The order of the low levels of Be₂Li⁹⁺ (line, R = 0.5 bohr)

Two electrons move in the continuum around fixed nuclei: Be(1), Be(2) and Li lie on a line in that order, with spacing R, where R = 0.5. In atomic units Ĥ = h₁ + h₂ + 1/r₁₂, with h = −∇²/2 − 4/r_Be(1) − 4/r_Be(2) − 3/r_Li. Energies omit the nuclear repulsion, 12/0.5 + 16/0.5 + 12/1 = 68. The point group is C∞v, of whose rotations about the z axis only multiples of 45° are used to sort the states. Levels are numbered 1¹Σ⁺, 2¹Σ⁺, … in each sector. How much of their order can be proved?

Bounds are rounded outwards (lower ones down, upper ones up). Gaps come from the printed numbers.

The states of h below −2.89 are counted by the eigenvalues above 1 of its Birman–Schwinger kernel. Expanding that in 1950 Sturmians, with a bound on the rest, shows that eigenvalue number 31 is at most 0.956, so there are only 30: 10×σ + 6×π + 3×δ + φ. Gaussian orbitals |i⟩ approximate those, and 5×σ + 3×π + δ more allow for correlation. Bounds on their residuals prove h ≥ Σ eᵢ|i⟩⟨i| − 2.89(1 − P), where P projects on all 43. These are the main ones used below, with their radius about the centre of charge, their mean inverse distance from each kind of centre (which shows where they sit) and their e:

orbital | √⟨r²⟩ | ⟨1/r_Be(1)⟩ | ⟨1/r_Be(2)⟩ | ⟨1/r_Li⟩ | e
1σ | 0.395 | 2.67 | 3.99 | 1.84 | −22.371
2σ | 0.583 | 3.08 | 2.21 | 2.29 | −16.207
3σ | 0.760 | 1.73 | 2.39 | 2.43 | −10.877
1π | 0.726 | 1.49 | 1.77 | 1.33 | −10.434
4σ | 1.0 | 1.38 | 1.25 | 1.22 | −7.885
2π | 1.1 | 1.19 | 1.16 | 1.18 | −6.745
5σ | 1.3 | 1.16 | 1.03 | 0.99 | −6.522

Without repulsion a configuration has its bare energy, the sum of its e. A state with an electron outside P is only known to lie above −22.371 − 2.89 = −25.261, a ceiling on every bound from these orbitals. Bazley's projection restores part of the repulsion: by Cauchy–Schwarz, 1/r₁₂ is at least the operator that is (Q r₁₂ Q)⁻¹ on a set Q of configurations and 0 elsewhere, so that replacement lowers every level. Here Q holds all 1849 products, and the true Ĥ in the same space gives upper bounds (27 s). Each gap is relative to the level's distance below the one-electron ion at −22.360.

level | leading configuration (uncertified) | its bare energy | lower | upper | gap
1¹Σ⁺ | (1σ)² 99% | −22.371 − 22.371 = −44.742 | −42.352 | −42.179 | 0.87%
1³Σ⁺ | 1σ 2σ over 99% | −22.371 − 16.207 = −38.578 | −37.101 | −37.061 | 0.27%
2¹Σ⁺ | 1σ 2σ 99% | −22.371 − 16.207 = −38.578 | −36.303 | −36.130 | 1.3%
2³Σ⁺ | 1σ 3σ over 99% | −22.371 − 10.877 = −33.248 | −31.855 | −31.812 | 0.45%
3¹Σ⁺ | 1σ 3σ 83% | −22.371 − 10.877 = −33.248 | −31.567 | −31.426 | 1.6%
1³Π | 1σ 1π over 99% | −22.371 − 10.434 = −32.805 | −31.411 | −31.377 | 0.38%
1¹Π | 1σ 1π 98% | −22.371 − 10.434 = −32.805 | −31.165 | −31.078 | 1.0%
4¹Σ⁺ | (2σ)² 80% | −16.207 − 16.207 = −32.414 | −30.487 | −30.336 | 1.9%
3³Σ⁺ | 1σ 4σ 99% | −22.371 − 7.885 = −30.256 | −29.144 | −29.112 | 0.47%
5¹Σ⁺ | 1σ 4σ 95% | −22.371 − 7.885 = −30.256 | −29.043 | −28.968 | 1.1%
2³Π | 1σ 2π 99% | −22.371 − 6.745 = −29.116 | −28.058 | −28.019 | 0.69%
2¹Π | 1σ 2π 98% | −22.371 − 6.745 = −29.116 | −28.038 | −27.989 | 0.87%
4³Σ⁺ | 1σ 5σ 99% | −22.371 − 6.522 = −28.893 | −27.997 | −27.968 | 0.52%

The same calculation puts every other level at −27.931 or above, so exactly 5·1 + 2·2 + 4·3 + 2·6 = 33 states lie lower, counting each level's spin and spatial degeneracy. The proved order is 1¹Σ⁺ < 1³Σ⁺ < 2¹Σ⁺ < 2³Σ⁺ < 3¹Σ⁺ < 1³Π < 1¹Π < 4¹Σ⁺ < 3³Σ⁺ < 5¹Σ⁺ < {2³Π, 2¹Π, 4³Σ⁺}, with chains of overlapping enclosures in braces. Within braces, 2³Π lies below 4³Σ⁺.

Separate Temple–Lehmann bounds with correlated Gaussians narrow 1¹Σ⁺ to [−42.186985, −42.186873], 1³Σ⁺ to [−37.063863, −37.063643], 2¹Σ⁺ to [−36.1394, −36.1383] and 1³Π to [−31.38114, −31.37985].

Where one configuration makes up at least half of both a triplet and a singlet of the same symmetry, the best of these enclosures test Hund's rule. The means are those of the pure configuration in each spin:

configuration | levels | ⟨r₁₂⟩ | ⟨1/r₁₂⟩ | singlet − triplet | lower level
1σ 2σ | 1³Σ⁺, 2¹Σ⁺ | 0.759, 0.522 | 1.52, 2.54 | [0.924243, 0.925563] | triplet
1σ 3σ | 2³Σ⁺, 3¹Σ⁺ | 0.812, 0.766 | 1.44, 2.04 | [0.245, 0.429] | triplet
1σ 1π | 1³Π, 1¹Π | 0.808, 0.717 | 1.45, 1.81 | [0.21485, 0.30314] | triplet
1σ 4σ | 3³Σ⁺, 5¹Σ⁺ | 1.01, 1.00 | 1.15, 1.27 | [0.069, 0.176] | triplet
1σ 2π | 2³Π, 2¹Π | 1.05, 1.04 | 1.12, 1.19 | [−0.019, 0.069] | undecided